The hyperfine ground state of a colour centre with 7 nuclei

A spin 3/2, S₁, has H = Σ A S₁·I (model values, MHz) with 1 × ¹⁴N (I = 1, A = 40), 3 × ¹³C (I = 1/2, A = 5) and 3 × ¹³C (I = 1/2, A = −10). Bound the lowest energy E₀.

Bounds are rounded outwards (lower ones down, upper ones up), term by term in the sums for δ. Errors come from the printed bounds.

E₀ is at least the sum of the minima of H's parts, and for spins a ≤ b a dot product lies between −a(b+1) and ab. Nucleus by nucleus, E₀ ≥ −40×1×(3/2 + 1) − 3×5×(1/2)×(3/2 + 1) − 3×10×(3/2)×(1/2) = −141.25.

Call the groups' total spins S₂ to S₄. A star of bonds has no sign problem, so by Perron–Frobenius the ground state has each at its largest size, K = 1 for S₂, 3×1/2 = 3/2 for S₃ and 3×1/2 = 3/2 for S₄. Lieb–Mattis gives its total spin, S = |1 + 3/2 − 3/2 − 3/2| = 1/2. The collinear state gives E₀ ≤ −(3/2)×(40×1 + 5×3/2 + 10×3/2) = −93.75, and group by group E₀ ≥ −40×1×(3/2 + 1) − 5×(3/2)×(3/2 + 1) − 10×(3/2)×(3/2) = −141.25.

Slice the couplings into nested layers, each with one coupling to a sum of spins S(…):
  35 S₁·S₂ ≥ −35×1×(3/2 + 1) = −87.5
  5 S₁·S(2,3) ≥ −5×(3/2)×(5/2 + 1) = −26.25
  −10 S₁·S₄ ≥ −10×(3/2)×(3/2) = −22.5
So E₀ ≥ −136.25.

The negative couplings give at least −22.5, and the positive ones can be treated another way. Split S₁ into 3 spins 1/2, and minimize each alone. For spin 1/2 and A > 0 the ground state has every group up and the central spin down, mixed with single flip-flops. Its energy is −ΣAK/2 − δ, where the secular equation reads δ = Σ A²K/(2ΣAK + 2δ − A). Here 2ΣAK = 95 and A²K = 40²×1 = 1600, 5²×3/2 = 37.5. The right side falls with δ, so upper and lower bounds alternate, starting from half the largest A:
  δ ≤ 20 gives δ ≥ 1600/95 + 37.5/130 ≥ 16.84 + 0.28 = 17.12
  δ ≥ 17.12 gives δ ≤ 1600/89.24 + 37.5/124.24 ≤ 17.93 + 0.31 = 18.24
  δ ≤ 18.24 gives δ ≥ 1600/91.48 + 37.5/126.48 ≥ 17.49 + 0.296 = 17.786
  δ ≥ 17.786 gives δ ≤ 1600/90.572 + 37.5/125.572 ≤ 17.666 + 0.299 = 17.965
So E₀ ≥ −22.5 − 3×(95/4 + 17.965) = −147.645. That does not improve on the layers.

From above, couple spins of sizes a and b to c (a ⊗ b → c), step by step. In a coupled state Sᵢ acts as gᵢS(X) (projection theorem), with g = 1 at first. Joining X to Y adds the energy G times the product S(X)·S(Y), where G = Σ A gᵢgⱼ over the bonds between them:
  S₁ with S₂, 3/2 ⊗ 1 → 1/2: product (0.75 − 3.75 − 2)/2 = −2.5, G = 40, energy −100; g scales by (3.75 − 2.5)/0.75 = 5/3 and −2/3.
  S(1,2) with S₄, 1/2 ⊗ 3/2 → 2: product (6 − 0.75 − 3.75)/2 = 0.75, G = −10×(5/3) = −50/3, energy −12.5; g scales by (0.75 + 0.75)/6 = 1/4 and 3/4.
  S(1,2,4) with S₃, 2 ⊗ 3/2 → 1/2: product (0.75 − 6 − 3.75)/2 = −4.5, G = 5×(5/12) = 25/12, energy −9.375.
So E₀ ≤ −100 − 12.5 − 9.375 = −121.875, with S = 1/2.

Diagonalizing 34 states certifies −127.83 ≤ E₀ ≤ −127.82 MHz. Measured from the upper end, and relative to the 34.07 that it gains below the collinear state, the errors are 39% for nuclei, 39% for groups, 25% for layers, 58% for δ and 17% for the coupled state. At total Sᶻ = 1/2, ⟨Sᶻ⟩ ≈ 0.461 for S₁, −0.251 for S₂, −0.492 for S₃ and 0.781 for S₄, which add up to it apart from rounding.